Exactly solvable pieces for the spin-1/2 Heisenberg model on a 2/7-depleted simple cubic lattice, J = (1, −1/2, 3/4, 1)

Spins 1/2 sit on an infinite simple cubic lattice with 2/7 of its sites removed. Its 3D cell has five sites (A1, A2, B1, B2, C), and B1(−1,0,0) is B1 shifted by (−1,0,0) cells. Each cell's nine bonds form four symmetry classes:
class 1, J₁ = 1: A1–B1, A1–B1(−1,0,0), A2–B2, A2–B2(1,0,0) (making chains)
class 2, J₂ = −1/2: A1–A2, A1–A2(−1,0,0) (making chains)
class 3, J₃ = 3/4: A1–C, A2–C(0,−1,0) (making three-site paths)
class 4, J₄ = 1: B1–B2(0,0,−1) (making dimers)
H = Σ J Sᵢ·Sⱼ counts each bond once, with ħ = 1. Bound the ground-state energy per site, e.

Decimal bounds are rounded outwards (lower ones down, upper ones up). Gaps and percentages come from the printed numbers.

Let cₖ be the mean of ⟨S·S⟩ over class k. The classes have 4/5, 2/5, 2/5 and 1/5 bonds per site, so e = (4/5)c₁ − (1/5)c₂ + (3/10)c₃ + (1/5)c₄. An operator inequality on a small piece, averaged over its symmetry copies, constrains c₁, c₂, c₃ and c₄ in any state. Minimizing e under such constraints gives a lower bound. A piece's sites are numbered as listed, and a sum of spins shares its letter with its quantum number.

Single bonds allow −3/4 ≤ c₁, c₂, c₃, c₄ ≤ 1/4, so e ≥ −41/40, with the optimum c = (−3/4, 1/4, −3/4, −3/4).

Stars.
(a) On the two-arm star {C, A1, A2(0,1,0)}, K = S₂+S₃ and T = S₁+K give S₁·K = (1/2)T(T+1) − (1/2)K(K+1) − 3/8, with minimum −1 at (K, T) = (1, 1/2) (next 0 at (0, 1/2), then 1/2 at (1, 3/2)). Its two bonds of class 3 give 2c₃ ≥ −1, which the last optimum's −3/2 violates.
(b) On the three-arm star {A1, B1, C, B1(−1,0,0)}, K = S₂+S₃+S₄ and T = S₁+K give S₁·K = (1/2)T(T+1) − (1/2)K(K+1) − 3/8, with minimum −5/4 at (K, T) = (3/2, 1) (next −3/4 at (1/2, 0), then 1/4 at (1/2, 1)). Its bonds 1–2, 1–4 (class 1) and 1–3 (class 3) give 2c₁ + c₃ ≥ −5/4, which the last optimum's −9/4 violates.
(c) The three-arm star {B1, A1, A1(1,0,0), B2(0,0,−1)} has the levels of (b). Its bonds 1–2, 1–3 (class 1) and 1–4 (class 4) give 2c₁ + c₄ ≥ −5/4, which the last optimum's −9/4 violates.
By c₂ ≤ 1/4, (a), (b) and (c), e = (1/5)(−c₂) + (1/20)(2c₃) + (1/5)(2c₁ + c₃) + (1/5)(2c₁ + c₄) ≥ −1/20 − 1/20 − 1/4 − 1/4 = −3/5, now at c = (−3/8, 1/4, −1/2, −1/2).

Complete multipartite pieces gain nothing, as c = (−3/8, 1/4, −1/2, −1/2) still satisfies the one inequality kept for these pieces: 2c₁ + 2c₂ ≥ −2, from equal weights on the square {A1, B2, A2, A2(−1,0,0)} (opposite corners first).

Trial states give upper bounds.
Put B1, B2 and C down and A1 and A2 up, reversing with each step along the third axis. Then 4 of 4, 0 of 2, 2 of 2 and 1 of 1 bonds are antiparallel, so c = (−1/4, 1/4, −1/4, −1/4) and e ≤ −3/8 = −0.375.
On each antiparallel bond, with i up and j down, now apply exp(−2iθ SˣᵢSʸⱼ), and write s = sin θ, u = cos θ. These gates commute, and a partner of spin S shortens a site's mean spin by u^(2S). Summing 2S over a site's partners gives m = 3 (A1, A2, B1, B2) and 2 (C). With g = uᵐ⁻¹, a gated bond's ⟨S·S⟩ is multiplied by gᵢgⱼ + s(gᵢ + gⱼ), and any other's by u^(2S) for each partner that its ends don't share:
  c₁ = −(1/4)u⁴ − (1/2)su²
  c₂ = (1/4)u⁶
  c₃ = −(1/4)u³ − (1/4)su − (1/4)su²
  c₄ = −(1/4)u⁴ − (1/2)su²
At s = 0.33, c ≈ (−0.34555, 0.17690, −0.36169, −0.34555) and e ≤ −0.4894.

Each row keeps the pieces above it, except in the last column. Gaps run from the exact fractions above to the −0.4894 of the gated state, relative to its magnitude.
pieces added | inequalities kept for these pieces (the strongest for each left side) | e ≥ | gap | e ≥ from these and single bonds
single bonds | 8 | −1.0250 | 109% | −1.0250
stars | 16 | −0.6000 | 23% | −0.6000
complete multipartite pieces | 1 | −0.6000 | 23% | −1.0250
Of the inequalities kept in all rows together, 13 aren't printed above, as no bound in the table needs them.

So −0.6000 ≤ e ≤ −0.4894. The gated state leaves slack 0.0731 in c₂ ≤ 1/4, 0.2766 in (a), 0.1972 in (b) and 0.2134 in (c). Multiplied by 1/5, 1/20, 1/5 and 1/5, that is 13.2%, 12.5%, 35.7% and 38.6% of the gap of 0.1106. With e ≤ −0.4894, single bonds and the lettered inequalities force c₁ ≤ −0.174; c₂ ≥ −0.303; c₃ ≥ −0.500.